Local energies for the Ising model in a tilted field on a star with three arms

The bonds ⟨ij⟩ are 1–2, 1–3, 1–4. With Pauli matrices, H = Σ J ZᵢZⱼ − Σ h Xᵢ − Σ b Zᵢ. Enclose the lowest eigenvalue E₀ for
  (a) J = −1; h = 3; b = 1
  (b) J = 2; h = 4; b = 3
  (c) J = 1; h = 2; b = 1

Bounds are rounded outwards (lower ones down, upper ones up). Percentages come from the rounded numbers as printed.

(a) No off-diagonal element is positive, so by Perron–Frobenius some ground state is nonnegative and has every symmetry. Up to the site permutations (2 3 4) and (2 3), the amplitudes (with their weights) are ψ₁ on ↑↑↑↑ (1), ψ₂ on ↓↑↑↑ (1), ψ₃ on ↑↓↑↑ (3), ψ₄ on ↓↓↑↑ (3), ψ₅ on ↑↓↓↑ (3), ψ₆ on ↓↓↓↑ (3), ψ₇ on ↑↓↓↓ (1), ψ₈ on ↓↓↓↓ (1). The weight w counts the configurations that share an amplitude. H is symmetric for the squared norm Σ wψ², and ⟨H⟩ = Σ wψ(Hψ)/Σ wψ². On the amplitudes, H acts as
  (Hψ)₁ = −7ψ₁ − 3ψ₂ − 9ψ₃
  (Hψ)₂ = −3ψ₁ + ψ₂ − 9ψ₄
  (Hψ)₃ = −3ψ₁ − 3ψ₃ − 3ψ₄ − 6ψ₅
  (Hψ)₄ = −3ψ₂ − 3ψ₃ + ψ₄ − 6ψ₆
  (Hψ)₅ = −6ψ₃ + ψ₅ − 3ψ₆ − 3ψ₇
  (Hψ)₆ = −6ψ₄ − 3ψ₅ + ψ₆ − 3ψ₈
  (Hψ)₇ = −9ψ₅ + 5ψ₇ − 3ψ₈
  (Hψ)₈ = −9ψ₆ − 3ψ₇ + ψ₈
The row sums are −19, −11, −15, −11, −11, −11, −7, −11, so E₀ ≥ −19 (Gershgorin).

For any positive ψ, the lowest level is a weighted average of the entry-by-entry ratios Hψ/ψ, as the overlap of ψ with that nonnegative ground state shows. So the least ratio is a lower bound (Barta), while ⟨H⟩ is an upper bound. ψ = (5, 3, 3, 2, 2, 2, 2, 2) gives Hψ = (−71, −30, −42, −28, −28, −22, −14, −22), with ratios −14.2, −10, −14, −14, −14, −11, −7, −11. The least gives E₀ ≥ −71/5 = −14.2, and ⟨H⟩ = (−355 − 90 − 378 − 168 − 168 − 132 − 28 − 44)/(25 + 9 + 27 + 12 + 12 + 12 + 4 + 4) = −1363/105 ≤ −12.9809.

ψ = (19, 8, 11, 6, 7, 5, 5, 5) gives Hψ = (−256, −103, −150, −81, −89, −67, −53, −55), with ratios of about −13.47, −12.875, −13.64, −13.5, −12.71, −13.4, −10.6, −11. The least gives E₀ ≥ −150/11 ≥ −13.6364, and ⟨H⟩ = (−4864 − 824 − 4950 − 1458 − 1869 − 1005 − 265 − 275)/(361 + 64 + 363 + 108 + 147 + 75 + 25 + 25) = −7755/584 ≤ −13.2791.

Hence −13.6364 ≤ E₀ ≤ −13.2791, a gap of 5.7% of the trial energy's depth below the best unsymmetrized configuration (at −7). Numerically (uncertified) E₀ ≈ −13.3157, so the lower bound has 90% of the slack.

(b) Now
  (Hψ)₁ = −6ψ₁ − 4ψ₂ − 12ψ₃
  (Hψ)₂ = −4ψ₁ − 12ψ₂ − 12ψ₄
  (Hψ)₃ = −4ψ₁ − 4ψ₃ − 4ψ₄ − 8ψ₅
  (Hψ)₄ = −4ψ₂ − 4ψ₃ − 2ψ₄ − 8ψ₆
  (Hψ)₅ = −8ψ₃ − 2ψ₅ − 4ψ₆ − 4ψ₇
  (Hψ)₆ = −8ψ₄ − 4ψ₅ + 8ψ₆ − 4ψ₈
  (Hψ)₇ = −12ψ₅ − 4ψ₈
  (Hψ)₈ = −12ψ₆ − 4ψ₇ + 18ψ₈
The row sums are −22, −28, −20, −18, −18, −8, −16, 2, so E₀ ≥ −28.

ψ = (4, 6, 3, 3, 3, 2, 2, 1) gives Hψ = (−84, −124, −64, −58, −46, −24, −40, −14), with ratios of about −21, −20.67, −21.33, −19.33, −15.33, −12, −20, −14. The least gives E₀ ≥ −64/3 ≥ −21.3334, and ⟨H⟩ = (−336 − 744 − 576 − 522 − 414 − 144 − 80 − 14)/(16 + 36 + 27 + 27 + 27 + 12 + 4 + 1) = −283/15 ≤ −18.8666.

ψ = (6, 9, 4, 4, 3, 2, 2, 1) gives Hψ = (−120, −180, −80, −76, −54, −32, −40, −14), with ratios −20, −20, −20, −19, −18, −16, −20, −14. The least gives E₀ ≥ −20, and ⟨H⟩ = (−720 − 1620 − 960 − 912 − 486 − 192 − 80 − 14)/(36 + 81 + 48 + 48 + 27 + 12 + 4 + 1) = −4984/257 ≤ −19.3929.

Hence −20 ≤ E₀ ≤ −19.3929, a gap of 8.2% of the trial energy's depth below the best unsymmetrized configuration (at −12). Numerically E₀ ≈ −19.4713, so the lower bound has 87% of the slack.

(c) Now
  (Hψ)₁ = −ψ₁ − 2ψ₂ − 6ψ₃
  (Hψ)₂ = −2ψ₁ − 5ψ₂ − 6ψ₄
  (Hψ)₃ = −2ψ₁ − ψ₃ − 2ψ₄ − 4ψ₅
  (Hψ)₄ = −2ψ₂ − 2ψ₃ − ψ₄ − 4ψ₆
  (Hψ)₅ = −4ψ₃ − ψ₅ − 2ψ₆ − 2ψ₇
  (Hψ)₆ = −4ψ₄ − 2ψ₅ + 3ψ₆ − 2ψ₈
  (Hψ)₇ = −6ψ₅ − ψ₇ − 2ψ₈
  (Hψ)₈ = −6ψ₆ − 2ψ₇ + 7ψ₈
The row sums are −9, −13, −9, −9, −9, −5, −9, −1, so E₀ ≥ −13.

ψ = (4, 6, 3, 3, 3, 2, 3, 2) gives Hψ = (−34, −56, −29, −29, −25, −16, −25, −4), with ratios of about −8.5, −9.33, −9.67, −9.67, −8.33, −8, −8.33, −2. The least gives E₀ ≥ −29/3 ≥ −9.6667, and ⟨H⟩ = (−136 − 336 − 261 − 261 − 225 − 96 − 75 − 8)/(16 + 36 + 27 + 27 + 27 + 12 + 9 + 4) = −699/79 ≤ −8.8481.

ψ = (11, 18, 9, 9, 8, 5, 7, 3) gives Hψ = (−101, −166, −81, −83, −68, −43, −61, −23), with ratios of about −9.18, −9.22, −9, −9.22, −8.5, −8.6, −8.71, −7.67. The least gives E₀ ≥ −83/9 ≥ −9.2223, and ⟨H⟩ = (−1111 − 2988 − 2187 − 2241 − 1632 − 645 − 427 − 69)/(121 + 324 + 243 + 243 + 192 + 75 + 49 + 9) = −2825/314 ≤ −8.9968.

Hence −9.2223 ≤ E₀ ≤ −8.9968, a gap of 5.6% of the trial energy's depth below the best unsymmetrized configuration (at −5). Numerically E₀ ≈ −9.0201, so the lower bound has 90% of the slack.